Choosing moments to bound the energy of p-divinylbenzene in the extended Hubbard model

The molecule is C₁₀H₁₀, with the SMILES C=Cc1ccc(C=C)cc1. Its 10 carbons, numbered in that order, have one π orbital each, and the 10 bonds are 1–2–…–8, 9–10, 3–10 and 6–9. The Hamiltonian is H = −t Σ hᵢⱼ + U Σ nᵢ↑nᵢ↓ + V Σ (nᵢ − 1)(nⱼ − 1), where hᵢⱼ = Σσ (c†ᵢσ cⱼσ + h.c.) hops along a bond. Here t = 1, U = 6 and V = 1 on the bonds, so energies are in units of t.

E₀ is the lowest energy of this finite lattice model with 10 π electrons. Which of 11 families of constraints raise a lower bound on it most cheaply?

Bounds are rounded outwards (lower ones down, upper ones up). Unless stated otherwise, gaps and percentages come from the printed numbers.

The Hückel levels are ±2.214, ±1.675, ±1 (twice) and ±0.539, so 10 free electrons close a shell below a gap of 1.078, at a total of −12.86. With the interaction, the best determinant found, which breaks spin symmetry with |n↑ − n↓| up to 0.92, gives E₀ ≤ −3.789, and a Lanczos vector of spin 0 over 63,504 determinants gives E₀ ≤ −4.919. Their difference, 1.130, serves as the correlation energy.

A ground state makes the matrix ⟨A†B⟩ positive semidefinite for A, B in any list of operators, and has ⟨A†(Σnᵢ − 10)⟩ = 0, so the least ⟨H⟩ under these conditions is a lower bound. The first list has 1, cᵢσ, nᵢ, nᵢ↑nᵢ↓, cᵢ↑cᵢ↓, the spins Sᵢ and their adjoints. Averaging over spin rotations, particle–hole conjugation and the four permutations of the atoms that preserve H leaves 87 unknown moments, and the bound is −12.858, which up to rounding is no better than dropping the interaction. No state has the optimal moments found. They make atom 2 empty, single and double with probabilities p₀ = 0.000, p₁ = 1.000 and p₂ = 0.000, for which Cauchy–Schwarz limits √(⟨h₁₂⟩² + ⟨h₂₃⟩²) to √(8p₁)(√p₀ + √p₂) = 0.00, yet they have √(1.812² + 0.827²) = 1.99.

At atom 3 the equations of motion are
  [c₃↑, H] = −c₂↑ − c₄↑ − c₁₀↑ + 6n₃↓c₃↑ + φc₃↑,
  [n₃↓c₃↑, H] = 6n₃↓c₃↑ + φn₃↓c₃↑ − (n₃↓c₂↑ − S⁻₃c₂↓ + c†₂↓c₃↑c₃↓) − (n₃↓c₄↑ − S⁻₃c₄↓ + c†₄↓c₃↑c₃↓) − (n₃↓c₁₀↑ − S⁻₃c₁₀↓ + c†₁₀↓c₃↑c₃↓),
where φ = (n₂ − 1) + (n₄ − 1) + (n₁₀ − 1) is the potential of the other atoms.
They suggest some of these 11 candidates, each taken together with adjoints, spin-rotated images and i ↔ j:
- Hubbard operators: nᵢ↓cᵢ↑ on the 10 atoms
- spin-flip hops: c†ᵢ↑cⱼ↓ on the 10 bonds
- singlet pairs: cᵢ↑cⱼ↓ − cᵢ↓cⱼ↑ on the 10 bonds
- spin-dressed electrons: Sᶻᵢcⱼ↑ + S⁻ᵢcⱼ↓ on the 10 bonds
- charge-dressed electrons: nᵢcⱼ↑ on the 10 bonds
- exchange operators: Sᵢ·Sⱼ on the 10 bonds
- assisted hops: Σσ (nᵢ,−σ − ½)c†ᵢσ cⱼσ on the 10 bonds
- distant charge dressings: nᵢcₖ↑ on the 12 pairs i, k two bonds apart
- distant pair dressings: c†ₖ↓cᵢ↑cᵢ↓ on the 12 pairs i, k two bonds apart
- three-site operators: the spin-½ parts of c†cc, one factor per atom, on the 12 connected triples
- two-site density matrices: ρ ⪰ 0 on the 10 bonds

Each round tries every candidate left. The table gives the share of the remaining gap that it closes, and in brackets the moments that it adds. Of those that close at least 2% and a third of the round's largest share, the best per added moment is kept. A row ends when its family is kept. We stop after six rounds. Figures for sets whose bounds aren't printed use unrounded values.

candidate | round 1 | round 2 | round 3 | round 4 | round 5 | round 6
Hubbard operators | 76% (24) | 64% (20)
spin-flip hops | 5% (32) | 15% (32) | 0.1% (32) | 0% (32) | 17% (28) | <0.1% (8)
singlet pairs | 54% (16) | 25% (16) | 0% (16) | 0% (16) | 0% (12) | 3% (4)
spin-dressed electrons | 0% (55) | 30% (51) | 45% (75) | 38% (112)
charge-dressed electrons | 66% (55) | 45% (51) | 55% (75)
exchange operators | 0% (40) | 0% (40) | 0% (40) | 0% (40) | 0% (40) | 0% (40)
assisted hops | 52% (159) | 44% (155) | 29% (155) | 0% (141) | 0.1% (137) | 1% (133)
distant charge dressings | 0% (65) | 5% (65) | 32% (91) | 18% (128) | 17% (164) | 16% (274)
distant pair dressings | 0% (71) | 5% (71) | 8% (97) | 6% (147) | 6% (183) | 10% (288)
three-site operators | 0% (330) | 9% (330) | 18% (394) | 30% (523) | 58% (628)
two-site density matrices | 39% (4)

round | added | moments | largest block | seconds for the kept set | E₀ ≥ | gap/correlation energy
1 | two-site density matrices | 91 | 5 | 0.04 | −9.734 | 426%
2 | Hubbard operators | 111 | 8 | 0.04 | −6.663 | 154%
3 | charge-dressed electrons | 186 | 15 | 0.05 | −5.704 | 69%
4 | spin-dressed electrons | 298 | 22 | 0.08 | −5.403 | 43%
5 | three-site operators | 926 | 43 | 0.5 | −5.123 | 18%
6 | distant charge dressings | 1200 | 50 | 0.9 | −5.090 | 15%

The spin-dressed electrons work together with the two-site density matrices: they raise the bound by under 0.001 in round 1, but by 1.428 in round 2. Once the Hubbard operators are in, the gain from assisted hops falls from 2.137 to 0.497. Leaving one family out of the final set multiplies its gap by 1.01 (two-site density matrices), 1.81 (Hubbard operators), 2.9 (charge-dressed electrons), 2.7 (spin-dressed electrons), 2.4 (three-site operators) and 1.19 (distant charge dressings).

Here are some uncertified moments of the optima found, beside the symmetry-averaged trial state's. Spin correlations are left out where the energy needn't fix them yet.

moment | round 1 | round 2 | round 6 | trial state
⟨n₁↑n₁↓⟩ | 0.054 | 0.063 | 0.052 | 0.054
⟨n₂↑n₂↓⟩ | 0.054 | 0.090 | 0.074 | 0.073
⟨n₃↑n₃↓⟩ | 0.050 | 0.099 | 0.095 | 0.095
⟨n₄↑n₄↓⟩ | 0.053 | 0.099 | 0.078 | 0.080
⟨h₁₂⟩ | 1.244 | 1.267 | 1.130 | 1.177
⟨h₂₃⟩ | 1.160 | 0.820 | 0.637 | 0.556
⟨h₃₄⟩ | 1.152 | 0.914 | 0.862 | 0.861
⟨h₄₅⟩ | 1.227 | 1.217 | 0.957 | 0.936
⟨S₁·S₂⟩ | – | – | −0.564 | −0.598
⟨S₂·S₃⟩ | – | – | −0.201 | −0.151
⟨S₃·S₄⟩ | – | – | −0.329 | −0.326
⟨S₄·S₅⟩ | – | – | −0.402 | −0.382

The mean occupations per one-electron orbital, each rounded on its own, are:

level | round 1 | round 2 | round 6 | trial state
−2.214 | 1.901 | 1.905 | 1.792 | 1.786
−1.675 | 1.975 | 1.831 | 1.731 | 1.706
−1.000 | 1.937 | 1.745 | 1.611 | 1.604
−0.539 | 1.801 | 1.456 | 1.460 | 1.484
0.539 | 0.199 | 0.544 | 0.540 | 0.516
1.000 | 0.063 | 0.255 | 0.389 | 0.396
1.675 | 0.025 | 0.169 | 0.269 | 0.294
2.214 | 0.099 | 0.095 | 0.208 | 0.214

With the multipliers checked in interval arithmetic, the families kept give −5.090 ≤ E₀ ≤ −4.919. For other values of V, here is the bracket with the first list and Hubbard operators, and the share of it that one more family closes.

V | 0 | 0.75 | 1.5 | 3 | 6
E₀ ≤ | −4.292 | −4.746 | −5.309 | −7.363 | −31.648
E₀ ≥ | −5.246 | −6.338 | −7.876 | −13.429 | −35.268
spin-flip hops | 0% | 0% | 0% | 0% | 0%
singlet pairs | 0% | 0% | 0% | 0% | 0%
spin-dressed electrons | 53% | 29% | 13% | 2% | 3%
charge-dressed electrons | 20% | 52% | 67% | 74% | 85%
exchange operators | 0% | 0% | 0% | 0% | 0%
assisted hops | 0% | 1% | 2% | 3% | 1%
distant charge dressings | 2% | 30% | 48% | 66% | 86%
distant pair dressings | 1% | 12% | 13% | 8% | 14%
three-site operators | 14% | 9% | 5% | 0.4% | 30%
two-site density matrices | 0% | 6% | 8% | 9% | 8%